A particle in a convex pentagon

The vertices are A(0, 0), B(2, 0), C(5, 3), D(3, 3) and E(0, 2). Bound the lowest eigenvalue λ of the continuum −∇² with hard walls.

Bounds are rounded outwards (lower ones down, upper ones up), and mean energies are rounded up. Gaps and errors come from the printed bounds.

Each side has a linear function d that vanishes on it, and a point's distance from it is d/|∇d|.

side | function | length | value at (1, 1) | length/distance
AB | d₁ = y | 2 | 1 | 2
BC | d₂ = y + 2 − x | 3√2 | 2 | 3
CD | d₃ = 3 − y | 2 | 2 | 1
DE | d₄ = x + 6 − 3y | √10 | 4 | 5/2
EA | d₅ = x | 2 | 1 | 2

The area is S = 9, the perimeter P = 13.405, and the last column adds up to Q = 10.500. As 2d₁ + d₂ + d₄ = 8, the inradius is R ≤ 8/(2 + √2 + √10) ≤ 1.217. With j = 2.4048255… the first zero of J₀, the classical inequalities for convex regions give:

name | inequality | bound
Hersch | λ ≥ (π/2R)² | 1.665
Makai | λ ≥ (πP/4S)² | 1.368
Faber–Krahn | λ ≥ πj²/S | 2.018
Pólya–Szegő | λ ≤ j²Q/2S | 3.374
Pólya | λ ≤ (πP/2S)² | 5.474

Next, |∇ψ|² = (1/2)(∂yψ)² + (1/22)(2∂xψ + 3∂yψ)² + (1/11)(3∂xψ − ∂yψ)². The longest chords in these directions are (8/3)×(0, 1) (between B and (2, 8/3)), 1×(2, 3) (between D and (1, 0)) and 1×(3, −1) (between E and (3, 1)). On a chord t×v, the squared derivative along v costs at least π²/t², so λ ≥ π²(9/128 + 1/22 + 1/11) ≥ 2.039.

Barta's bound is the infimum of −∇²φ/φ for a positive φ. With φ = d₁^0.4 d₂^0.7 d₃^0.1 d₄^0.9 d₅^0.5 that ratio is

0.24/d₁² + 0.42/d₂² + 0.09/d₃² + 0.9/d₄² + 0.25/d₅² − 0.56/(d₁d₂) + 0.08/(d₁d₃) + 2.16/(d₁d₄) + 0.14/(d₂d₃) + 5.04/(d₂d₄) + 0.7/(d₂d₅) − 0.54/(d₃d₄) − 0.9/(d₄d₅).

Exact Bernstein coefficients on 17 triangles show it to be at least 1.56. At (1.4, 1.3), where d = (1.3, 1.9, 1.7, 3.5, 1.4), it is 1.565. This bound is below Faber–Krahn's.

Crouzeix–Raviart elements prove λ₂ ≥ 4.81, so Temple's bound is mean − variance/(4.81 − mean). The trial states are d₁d₂d₃d₄d₅ times a polynomial. The mean energy and variance below belong to the polynomial that is best for Temple, and Rayleigh's upper bound has its own.

degree | terms | mean | variance | Temple | Rayleigh | gap/Rayleigh | time
0 | 1 | 3.134 | 7.39 | no bound | 3.134 | – | 5 ms
1 | 3 | 2.8031 | 2.172 | 1.720 | 2.792 | 38% | 6 ms
2 | 6 | 2.776 | 1.683 | 1.948 | 2.729 | 29% | 8 ms
4 | 15 | 2.841 | 0.849 | 2.409 | 2.708 | 11% | 10 ms
6 | 28 | 2.8295 | 0.657 | 2.497 | 2.705 | 7.7% | 20 ms
8 | 45 | 2.826 | 0.554 | 2.546 | 2.7036 | 5.8% | 30 ms

Lehmann–Goerisch with 551 quintic finite-element functions gives 2.702460 ≤ λ ≤ 2.702467. Measured from the latter, Temple's error at degree 8 is about 140 times Rayleigh's. At D, with 161.6°, ψ grows as r^1.11, but these polynomials as r².